Which occupied and virtual blocks of T1 and T2 matter: 8 electrons in 6 orbitals of thioketene with its C2–S bond stretched to 2.20 Å

Thioketene (C₂H₂S, SMILES C=C=S, with its heavy atoms numbered from the left), with its C2–S bond stretched from 1.56 to 2.20 Å. It lies in the yz plane. We keep 8 electrons in 6 localized RHF/def2-SVP orbitals, and freeze the other 22. Filled in the mean field: 1 = s(S), 2 = σ(C2–S), 3 = py(S), 4 = px(S). Empty: 5 = py(C2), 6 = σ*(C2–S).

H = Σ h_pq E_pq + ½ Σ (pq|rs)(E_pq E_rs − δ_qr E_ps), where E_pq = a_p†a_q + b_p†b_q, and a and b annihilate up and down electrons. Our bounds are for this finite model, defined by these rounded integrals, with h_pq = h_qp, (pq|rs) = (qp|rs) = (rs|pq) and all others zero. All energies are in millihartree.
h11 = −3559, h22 = −3007, h33 = −2973, h44 = −3006, h55 = −2233, h66 = −2955, h12 = −165, h16 = 151, h26 = 227, h35 = 176
(11|11) = 529, (11|22) = 301, (11|33) = 452, (11|44) = 469, (11|55) = 236, (11|66) = 446, (22|22) = 591, (22|33) = 313, (22|44) = 300, (22|55) = 496, (22|66) = 412, (33|33) = 435, (33|44) = 400, (33|55) = 260, (33|66) = 395, (44|44) = 463, (44|55) = 237, (44|66) = 401, (55|55) = 569, (55|66) = 331, (66|66) = 461
(12|12) = 15, (13|13) = 94, (14|14) = 102, (15|15) = 9, (16|16) = 84, (23|23) = 14, (24|24) = 9, (25|25) = 62, (26|26) = 97, (34|34) = 24, (35|35) = 38, (36|36) = 23, (45|45) = 2, (46|46) = 24, (56|56) = 18
(11|16) = 15, (11|26) = −81, (11|35) = −69, (22|12) = 21, (22|16) = −69, (22|26) = 108, (22|35) = 51, (33|12) = 10, (33|16) = −17, (33|26) = −52, (33|35) = −54, (44|12) = 9, (44|16) = −12, (44|26) = −62, (44|35) = −50, (55|12) = 3, (55|16) = −45, (55|26) = 121, (55|35) = 77, (66|12) = 14, (66|16) = −24, (66|26) = −23, (66|35) = −23
(12|16) = −33, (12|26) = −8, (12|35) = 1, (13|15) = −29, (13|23) = 9, (13|25) = 9, (13|36) = −12, (13|56) = 3, (14|24) = 7, (14|46) = −11, (15|23) = −3, (15|25) = −6, (15|36) = 2, (15|56) = −3, (16|26) = −8, (16|35) = −12, (23|25) = 21, (23|36) = −10, (23|56) = 13, (24|46) = −11, (25|36) = 5, (25|56) = 31, (26|35) = 47, (34|45) = −7, (36|56) = −3

We want the energy E of the lowest singlet to within 0.2, using only some blocks of the three-index conditions. A block takes each factor from one class of the mean field's orbitals: occupied (o), {1,2,3,4}; virtual (v), {5,6}. The variational 2-RDM (two-electron reduced density matrix) lower bound, or bootstrap, is a semidefinite program. Its unknowns are the one- and two-body moments (expectation values), and it minimizes ⟨H⟩ under conditions that the true state meets. The moments that it finds, the minimizer, need not be those of any state. They can be taken real, and averaged over spin rotations and the changes of orbitals' signs that leave H unchanged. We start with the sum rules ⟨N⟩ = 8, ⟨E_pq N⟩ = 8⟨E_pq⟩ and ⟨S²⟩ = 0, and with ⟨O†O⟩ ≥ 0 for every O that removes two electrons (the P condition), adds two (Q) or moves one (G). At each step we try further conditions, shortlist them, and from that list keep the cheapest that meets the target, or else the cheapest that gains at least three quarters as much as the best. A new block can be a matrix of its own, or share one with other blocks, which adds the entries between them. If it joins the last matrix that we kept, we count only the rise in cost.

For orbital 1, say, α1 = a1†a1, β1 = b1†b1, α1′ = 1 − α1, n1 = E11, m1 = 2 − n1, S1 is its spin, and z1 and d1 project on zero and double occupation. A configuration lists the number of electrons in each orbital. The upper bound comes from a trial state, here the lowest singlet eigenvector, at −14694.799. Its main configurations, with their weights rounded down, are 222200 85.5%, 211211 5.6%, 221210 5.1%, 202202 0.71%, 212201 0.70%, 220220 0.56%. Numbers are computed in floating point unless they are called proved. Proved bounds are rounded outwards. Unproved energies and gains can be off by 1 in their last digit, as we round them so that they add up. Working uses the printed numbers, an expectation value given without working uses the unrounded moments, and a 0 may be a small number rounded.

Step 1. P, Q and G give −14700.736, which leaves a gap of 5.937. We show a few of the moments, rounded, in units of 10⁻⁴. We mostly pick ones that differ a lot from the trial state's, or that a test below depends on.
moment | meaning | trial state | minimizer
d5 | py(C2) doubly occupied | 119 | 151
m2m3 | holes in σ(C2–S) times holes in py(S) | 624 | 1037
m2n5 | holes in σ(C2–S) times electrons in py(C2) | 801 | 1156
m2n6 | holes in σ(C2–S) times electrons in σ*(C2–S) | 1005 | 1395
n5n6 | electrons in py(C2) times electrons in σ*(C2–S) | 651 | 1165
S3·S5 | spin correlation of py(S) and py(C2) | −762 | −889
E62² | a pair from σ(C2–S) to σ*(C2–S) | −1734 | −2180
Against the trial state, the minimizer changes the terms of H that move no electrons by +4.17. Among the others, it saves most on moving a pair from σ(C2–S) to σ*(C2–S) (−4.33), then two electrons from σ(C2–S) and py(S) to py(C2) and σ*(C2–S) (−2.81), then a pair from σ(C2–S) to py(C2) (−2.20).
With K = n5 + n6 electrons excited, ⟨K(K − 1)⟩/⟨K⟩ would be 1 for double excitations alone. It is 0.80 in the trial state and 1.19 in the minimizer, whose excitations come in larger bunches.

To find the numbered tests, we scan thousands of simple three-index inequalities at the minimizer, and pick a few that it breaks, favouring short ones with a large estimated gain.

Erdahl's T1 condition is ⟨O†O + OO†⟩ ≥ 0 for any sum O of products of three annihilators. The three-body terms cancel.
(1) This tests the spins and occupations of σ(C2–S), py(C2) and σ*(C2–S) with the T1 operators u = a2b5a6, v = b2a5a6 and w = a3a5b5, writing (u,v) for ⟨u†v + vu†⟩.
(u,u) = ⟨α2β5α6 + α2′β5′α6′⟩ = ⟨½ m2 − ¼ m2n5 − ¼ m2n6 + ¼ n5n6 − ⅓ S2·S5 + ⅓ S2·S6 − ⅓ S5·S6⟩ = ½(1002) − ¼(1156) − ¼(1395) + ¼(1165) − ⅓(170) + ⅓(−431) − ⅓(−169) = 10.5
(v,v) = ⟨β2α5α6 + β2′α5′α6′⟩ = ⟨½ m2 − ¼ m2n5 − ¼ m2n6 + ¼ n5n6 − ⅓ S2·S5 − ⅓ S2·S6 + ⅓ S5·S6⟩ = ½(1002) − ¼(1156) − ¼(1395) + ¼(1165) − ⅓(170) − ⅓(−431) + ⅓(−169) ≈ 185
(w,w) = ⟨α3α5β5 + α3′α5′β5′⟩ = ⟨½ m3 + d5 − ½ m3n5⟩ = ½(1445) + 151 − ½(1673) = 37
(u,v) = ⟨−a2†b5†b2a5⟩ = ⟨⅔ S2·S5⟩ = ⅔(170) ≈ 113
(u,w) = ⟨−a2†a6†a5a3⟩ = ⟨−⅙ E23E65 + ⅙ E63E25⟩ = −⅙(−239) + ⅙(−193) ≈ 7.7
(v,w) = ⟨−a6†b2†b5a3⟩ = ⟨−⅙ E23E65 − ⅓ E63E25⟩ = −⅙(−239) − ⅓(−193) ≈ 104
For O = 2u − v + w, (O,O) = 4(10.5) + 185 + 37 − 4(113) + 4(7.7) − 2(104) ≈ −365, which is impossible. The trial state gives 163.

T2 is like T1, but for products of a creator followed by two annihilators.
(2) This tests the spins and occupations of σ(C2–S), py(S) and py(C2) with the T2 operators u = b5†a3a5, v = b2†a2a3 and w = b4†a3a4.
(u,u) = ⟨α3α5β5′ + α3′α5′β5⟩ = ⟨½ n5 − d5 + ⅔ S3·S5⟩ = ½(1499) − 151 + ⅔(−889) ≈ 5.8
(v,v) = ⟨α2β2′α3 + α2′β2α3′⟩ = ⟨½ m2 − z2 + ⅔ S2·S3⟩ = ½(1002) − 206 + ⅔(−183) = 173
(w,w) = ⟨α3α4β4′ + α3′α4′β4⟩ = ⟨½ m4 − z4 + ⅔ S3·S4⟩ = ½(65) − 30 + ⅔(−1) ≈ 1.8
(u,v) = ⟨a2†b5†b2a5⟩ = ⟨−⅔ S2·S5⟩ = −⅔(170) ≈ −113
(u,w) = ⟨−a4†b5†b4a5⟩ = ⟨⅔ S4·S5⟩ = ⅔(−8) ≈ −5.3
(v,w) = ⟨a2†b4†b2a4⟩ = ⟨−⅔ S2·S4⟩ = −⅔(6) = −4
For O = 2u + v + w, (O,O) = 4(5.8) + 173 + 1.8 + 4(−113) + 4(−5.3) + 2(−4) ≈ −283, which is impossible. The trial state gives 49.

A condition's cost is its number of Lagrange multipliers: one for an equation or inequality, and r(r + 1)/2 for each spin block with r rows, which makes 2034 for P, Q and G. Its least eigenvalue is that of its matrix at the current minimizer, in the moments' units, with a row for each distinct product of operators. Its gain is the rise in the bound when we add it and solve again.
condition | cost | least eigenvalue | gain
T1 on ooo | 220 | 8602 | 0.000
T1 on oov | 606 | −94 | 0.957
T1 on ovv | 146 | −103 | 1.622
T1 on vvv | 3 | 8682 | 0.000
T2 on o†oo | 2380 | −32 | 0.128
T2 on o†ov | 2608 | −111 | 1.772
T2 on o†vv | 146 | 8615 | 0.000
T2 on v†oo | 606 | 8586 | 0.000
T2 on v†ov | 664 | −96 | 1.005
T2 on v†vv | 39 | −8.8 | 0.001
We keep T1 on ovv, and the gap falls to 4.315.

Step 2.
moment | meaning | trial state | minimizer
m2n5 | holes in σ(C2–S) times electrons in py(C2) | 801 | 982
m2n6 | holes in σ(C2–S) times electrons in σ*(C2–S) | 1005 | 1288
n5n6 | electrons in py(C2) times electrons in σ*(C2–S) | 651 | 955
E62 | an electron from σ(C2–S) to σ*(C2–S) | −1635 | −1656
E63E65 | electrons from py(S) to σ*(C2–S) and from py(C2) to σ*(C2–S) | −174 | −20
⟨K(K − 1)⟩/⟨K⟩ is 1.01, against 0.80 in the trial state.

(3) This tests the amplitude for moving an electron from σ(C2–S) to σ*(C2–S) with the T2 operators u = b3†a2a6, v = b6†a5a6 and w = b6†a2a5.
(u,u) = ⟨α2β3′α6 + α2′β3α6′⟩ = ⟨½ m2 − ¼ m2m3 − ¼ m2n6 + ¼ m3n6 + ⅓ S2·S3 + ⅓ S2·S6 + ⅓ S3·S6⟩ = 33
(v,v) = ⟨α5α6β6′ + α5′α6′β6⟩ = ⟨½ n6 − d6 + ⅔ S5·S6⟩ = 218
(w,w) = ⟨α2α5β6′ + α2′α5′β6⟩ = ⟨½ n5 − ¼ m2n5 + ¼ m2n6 − ¼ n5n6 + ⅓ S2·S5 + ⅓ S2·S6 + ⅓ S5·S6⟩ = 402
(u,v) = ⟨−a2†b6†b3a5⟩ = ⟨−⅙ E23E65 − ⅓ E63E25⟩ = 89
(u,w) = ⟨−a6†b6†b3a5⟩ = ⟨−½ E63E65⟩ = 10
(v,w) = ⟨−a6†a2α5 + a6†a2β6⟩ = ⟨½ E62n6 − ⅙ E62n5 + ⅙ E52E65⟩ = 270
For O = 2u − 2v + w, (O,O) = 4(33) + 4(218) + 402 − 8(89) + 4(10) − 4(270) = −346, which is impossible. The trial state gives 151.

(4) This tests the amplitude for moving an electron from py(S) to py(C2) with the T1 operators u = a2a5b5, v = a2a6b6 and w = a2a3b5.
(u,u) = ⟨α2α5β5 + α2′α5′β5′⟩ = ⟨½ m2 + d5 − ½ m2n5⟩ = 165
(v,v) = ⟨α2α6β6 + α2′α6′β6′⟩ = ⟨½ m2 + d6 − ½ m2n6⟩ = 69
(w,w) = ⟨α2α3β5 + α2′α3′β5′⟩ = ⟨½ n5 + ¼ m2m3 − ¼ m2n5 − ¼ m3n5 + ⅓ S2·S3 − ⅓ S2·S5 − ⅓ S3·S5⟩ = 446
(u,v) = ⟨a6†b6†b5a5⟩ = ⟨½ E65²⟩ = 83
(u,w) = ⟨−a5†a3α2′ + a5†a3β5⟩ = ⟨½ E53n5 − ⅙ E53m2 − ⅙ E52E23⟩ = −240
(v,w) = ⟨a6†b6†b5a3⟩ = ⟨½ E63E65⟩ = −10
For O = 2u − 2v + w, (O,O) = 4(165) + 4(69) + 446 − 8(83) + 4(−240) − 4(−10) = −202, which is impossible. The trial state gives 300.

From here on we list a block on its own only if its least eigenvalue is negative, and among the six lowest for single blocks. We try only a few shared matrices: up to five that add a block to the last matrix that we kept and, from step 3, up to two that pair new blocks of the other type, T1 or T2. Where there are more to choose from, we compare their least eigenvalues, and favour low ones. We solve with 12 conditions, and list 6.
condition | cost | least eigenvalue | gain
T2 on o†oo | 2380 | −11 | 0.108
T2 on o†ov | 2608 | −15 | 0.253
T2 on v†ov | 664 | −5.2 | 0.010
T1 on ovv and ooo in one matrix | 556 | −33 | 0.304
T1 on ovv and oov in one matrix | 1166 | −46 | 0.546
T1 on ovv and vvv in one matrix | 35 | −23 | 0.217
The last addition has cut the gain of T2 on o†ov from 1.772 to 0.253. We keep T1 on ovv and oov in one matrix, and the gap falls to 3.769.

Step 3.
moment | meaning | trial state | minimizer
m4 | holes in px(S) | 36 | 88
n6 | electrons in σ*(C2–S) | 988 | 1135
z4 | px(S) empty | 18 | 42
S2·S4 | spin correlation of σ(C2–S) and px(S) | 0 | 14
E62 | an electron from σ(C2–S) to σ*(C2–S) | −1635 | −1742
⟨K(K − 1)⟩/⟨K⟩ is 0.92, against 0.80 in the trial state.

T2′ extends T2 by letting each of its two squares add its own single annihilators, on any of the same orbitals, to O.
(5) This tests the spins and occupations of σ(C2–S) and px(S) with the T2′ operators u = a4E42 and v = m4a2.
(u,u) = ⟨m4 − z4 − 2 S2·S4⟩ = 88 − 42 − 2(14) = 18
(v,v) = ⟨m4 + 2 z4⟩ = 88 + 2(42) = 172
(u,v) = ⟨½ m4 + z4⟩ = ½(88) + 42 = 86
For O = 2u − v, (O,O) = 4(18) + 172 − 4(86) = −100, which is impossible. The trial state gives 0.

We solve with 12 conditions, and list 7.
condition | cost | least eigenvalue | gain
T2 on o†oo | 2380 | −17 | 0.102
T2 on o†ov | 2608 | −11 | 0.152
T2 on v†ov | 664 | −1.5 | 0.003
T1 on ovv, oov and ooo in one matrix | 1244 | −75 | 1.489
T1 on ovv, oov and vvv in one matrix | 99 | −49 | 0.759
T2 on o†ov and o†vv in one matrix | 3906 | −29 | 0.606
T2 on v†oo and v†ov in one matrix | 2486 | −29 | 0.512
We keep T1 on ovv, oov and ooo in one matrix, and the gap falls to 2.280.

Step 4.
moment | meaning | trial state | minimizer
m4 | holes in px(S) | 36 | 84
n6 | electrons in σ*(C2–S) | 988 | 1094
z4 | px(S) empty | 18 | 37
S4·S5 | spin correlation of px(S) and py(C2) | 0 | −18
E62 | an electron from σ(C2–S) to σ*(C2–S) | −1635 | −1719
Against the trial state, the minimizer changes the terms of H that move no electrons by +6.26. Among the others, it saves most on moving an electron from σ(C2–S) to σ*(C2–S) (−3.23), then two electrons from σ(C2–S) and py(S) to py(C2) and σ*(C2–S) (−1.99), then a pair from σ(C2–S) to σ*(C2–S) (−1.68).

(6) This tests a diagonal element of T2 on px(S) and py(C2), with u = b4†a4a5.
(u,u) = ⟨α4β4′α5 + α4′β4α5′⟩ = ⟨½ m4 − z4 + ⅔ S4·S5⟩ = ½(84) − 37 + ⅔(−18) = −7, which is impossible. The trial state gives 0.

We solve with 10 conditions, and list 6.
condition | cost | least eigenvalue | gain
T2 on o†oo | 2380 | −6.6 | 0.029
T2 on o†ov | 2608 | −7.3 | 0.082
T2 on v†ov | 664 | −2.6 | 0.007
T1 on ovv, oov, ooo and vvv in one matrix | 139 | −18 | 0.241
T2 on o†oo and v†ov in one matrix | 5476 | −13 | 0.110
T2 on o†ov and v†vv in one matrix | 3223 | −11 | 0.086
We keep T1 on ovv, oov, ooo and vvv in one matrix, and the gap falls to 2.039.

Step 5.
moment | meaning | trial state | minimizer
n5 | electrons in py(C2) | 1350 | 1442
n6 | electrons in σ*(C2–S) | 988 | 1079
S3·S5 | spin correlation of py(S) and py(C2) | −762 | −822
E62 | an electron from σ(C2–S) to σ*(C2–S) | −1635 | −1706
E62E53 | electrons from σ(C2–S) to σ*(C2–S) and from py(S) to py(C2) | −4018 | −4251

We solve with 8 conditions, and list 5.
condition | cost | least eigenvalue | gain
T2 on o†oo | 2380 | −11 | 0.040
T2 on o†ov | 2608 | −7.6 | 0.118
T2 on v†ov | 664 | −4.4 | 0.029
T2 on o†oo and v†ov in one matrix | 5476 | −18 | 0.138
T2 on o†oo and o†ov in one matrix | 9852 | −12 | 0.300
The last addition has raised the gain of T2 on o†ov from 0.082 to 0.118. We keep T2 on o†oo and o†ov in one matrix, and the gap falls to 1.739.

Step 6.
moment | meaning | trial state | minimizer
m3 | holes in py(S) | 1299 | 1379
n6 | electrons in σ*(C2–S) | 988 | 1081
S3·S5 | spin correlation of py(S) and py(C2) | −762 | −828
E62 | an electron from σ(C2–S) to σ*(C2–S) | −1635 | −1711
E62E53 | electrons from σ(C2–S) to σ*(C2–S) and from py(S) to py(C2) | −4018 | −4265

We solve with 8 conditions, and list 4.
condition | cost | least eigenvalue | gain
T2 on o†oo, o†ov and o†vv in one matrix | 2418 | −2.1 | 0.054
T2 on o†oo, o†ov and v†oo in one matrix | 5374 | −2.4 | 0.117
T2 on o†oo, o†ov and v†ov in one matrix | 5656 | −2.4 | 0.110
T2 on o†oo, o†ov and v†vv in one matrix | 1175 | −0.32 | 0.002
We keep T2 on o†oo, o†ov and v†oo in one matrix, and the gap falls to 1.622.

Step 7.
moment | meaning | trial state | minimizer
n6 | electrons in σ*(C2–S) | 988 | 1071
S2·S6 | spin correlation of σ(C2–S) and σ*(C2–S) | −411 | −448
S3·S5 | spin correlation of py(S) and py(C2) | −762 | −823
E62 | an electron from σ(C2–S) to σ*(C2–S) | −1635 | −1705
E62E53 | electrons from σ(C2–S) to σ*(C2–S) and from py(S) to py(C2) | −4018 | −4255
Against the trial state, the minimizer changes the terms of H that move no electrons by +5.24. Among the others, it saves most on moving an electron from σ(C2–S) to σ*(C2–S) (−2.94), then two electrons from σ(C2–S) and py(S) to py(C2) and σ*(C2–S) (−2.06), then a pair from σ(C2–S) to σ*(C2–S) (−1.52).

We solve with 6 conditions, and list 3.
condition | cost | least eigenvalue | gain
T2 on o†oo, o†ov, v†oo and o†vv in one matrix | 2978 | −7.3 | 0.150
T2 on o†oo, o†ov, v†oo and v†ov in one matrix | 6872 | −8.5 | 0.550
T2 on o†oo, o†ov, v†oo and v†vv in one matrix | 1455 | −4.9 | 0.091
We keep T2 on o†oo, o†ov, v†oo and v†ov in one matrix, and the gap falls to 1.072.

We stop here, at our limit of seven steps.

These seven additions cost 24793, and fall short of the target. Leaving out each matrix in turn would lose 0.035 and 0.967. For comparison, P, Q and G would leave 2.039 with all of T1 at a cost of 2695, or 0.223 with all of T2′ at a cost of 30201.

For the conditions that we kept, the Lagrange multipliers write H as a constant plus terms with nonnegative expectation values (a sum-of-squares certificate, too long to print). Rounding them and the trial state, checking in exact arithmetic and rounding the result outwards proves −14695.872 ≤ E ≤ −14694.799.
Evaluating the certificate in the trial state shows where the remaining gap is, rounded so as to add up: 0.049 in P, 0.116 in Q, 0.100 in G, 0.057 in T1 on ovv, oov, ooo and vvv in one matrix and 0.750 in T2 on o†oo, o†ov, v†oo and v†ov in one matrix.